Low levels of a sum of inverse powers, bounded by tangent power laws

In the continuum in three dimensions, H = −∇² + V(r) (ħ = 1, mass ½), with V(r) = −2/r − 0.25/r^(3/2). A level (n,ℓ) has n radial nodes and angular momentum ℓ. Bound (0,0), (0,1), (0,2), (1,1), (0,3), (1,2), (2,1), (1,3) and (3,0), with errors relative to each level's binding energy.

Bounds are rounded outwards (lower ones down, upper ones up). Errors and gaps come from the printed numbers.

Here V′ = 0.375/r^(5/2) + 2/r² is positive, and V″ = −0.9375/r^(7/2) − 4/r³. If V is a convex function of h(r), each tangent c + a h lies below V and bounds every level from below, by min–max. Concavity gives upper bounds. Any contact radius t is valid. The tables round the best t, and give the tangent's a and c, the level in the potential a h, and the bound that results. Errors are measured from the middle of the node count's intervals, in the last table.

For h = −1/r, rV″ + 2V′ = −0.1875/r^(5/2) is negative, so V is concave in h. Then a = 0.375/√t + 2 and c = 0.125/t^(3/2). The Coulomb levels give E ≤ c − 0.25a²/N², with N = n + ℓ + 1. This is best where t³V′ = 0.375√t + 2t equals 2N².
level | N | t | a | c | level of a h | upper | error
(0,0) | 1 | 0.83 | 2.4116 | 0.1653 | −1.4540 | −1.288 | 6.5%
(0,1) | 2 | 3.6 | 2.19764 | 0.01830 | −0.30185 | −0.2835 | 1.4%
(0,2) | 3 | 8.5 | 2.12862 | 0.005044 | −0.125862 | −0.12081 | 0.59%
(1,1) | 3 | 8.5 | 2.1286 | 0.00504 | −0.12586 | −0.1208 | 2.3%
(0,3) | 4 | 15.3 | 2.095871 | 0.002089 | −0.068636 | −0.06654 | 0.33%
(1,2) | 4 | 15.3 | 2.095871 | 0.002089 | −0.068636 | −0.06654 | 1.2%
(2,1) | 4 | 15.3 | 2.096 | 0.00209 | −0.06864 | −0.0665 | 2.5%
(1,3) | 5 | 24 | 2.076547 | 0.001063 | −0.043120 | −0.04205 | 0.71%
(3,0) | 4 | 15.3 | 2.096 | 0.00209 | −0.06864 | −0.0665 | 5.4%

For h = −1/r^(3/2), rV″ + 5V′/2 = 1/r² is positive, so V is convex in h. Then a = 0.25 + 4√t/3 and c = −2/(3t). By scaling, E ≥ c + ε a⁴, where ε is a node-count bound for −∇² − 1/r^(3/2).
level | ε | t | a | c | level of a h | lower | error
(0,0) | −0.29863 | 0.57 | 1.2566 | −1.170 | −0.745 | −1.92 | 39%
(0,1) | −0.0026538 | 3.1 | 2.5976 | −0.2151 | −0.1208 | −0.336 | 17%
(0,2) | −0.00019705 | 7.6 | 3.926 | −0.0877 | −0.0468 | −0.135 | 11%
(1,1) | −0.00043492 | 5.8 | 3.461 | −0.1149 | −0.0624 | −0.178 | 44%
(0,3) | −0.000032362 | 14.1 | 5.2567 | −0.04728 | −0.02471 | −0.0720 | 7.9%
(1,2) | −0.000055882 | 11.7 | 4.8107 | −0.05698 | −0.02993 | −0.0870 | 29%
(2,1) | −0.00011355 | 9.2 | 4.2942 | −0.07246 | −0.03861 | −0.1111 | 63%
(1,3) | −0.000012278 | 19.6 | 6.153 | −0.03401 | −0.01760 | −0.0517 | 22%
(3,0) | −0.00030303 | 6.6 | 3.6754 | −0.10101 | −0.05530 | −0.1564 | 122%

A validated node count gives the true levels. They are shown with the gap between the best bounds above, the uncertified mean radius, and the local power 1 + rV″/V′ there:
level | E between | envelope gap | ⟨r⟩ | power
(0,0) | −1.3783 and −1.3782 | 46% | 1.21 | −1.07
(0,1) | −0.28752 and −0.28751 | 18% | 4.53 | −1.04
(0,2) | −0.121523 and −0.121522 | 12% | 9.84 | −1.03
(1,1) | −0.12366 and −0.12365 | 46% | 11.6 | −1.03
(0,3) | −0.066759 and −0.066758 | 8.2% | 17.2 | −1.02
(1,2) | −0.067322 and −0.067321 | 30% | 19.9 | −1.02
(2,1) | −0.068234 and −0.068233 | 65% | 21.6 | −1.02
(1,3) | −0.042351 and −0.042350 | 23% | 30.2 | −1.02
(3,0) | −0.07032 and −0.07031 | 128% | 21.9 | −1.02

Of the eight steps between these levels in order of energy, the envelopes prove (0,0) < (0,1), (0,1) < (1,1) and (0,3) < (1,3). Concavity in −1/r itself (Baumgartner–Grosse–Martin) puts (1,1) below (0,2), (1,2) below (0,3), (2,1) below (1,2) and (3,0) below (2,1), in fact by 0.0021, 0.00056, 0.00091 and 0.0021.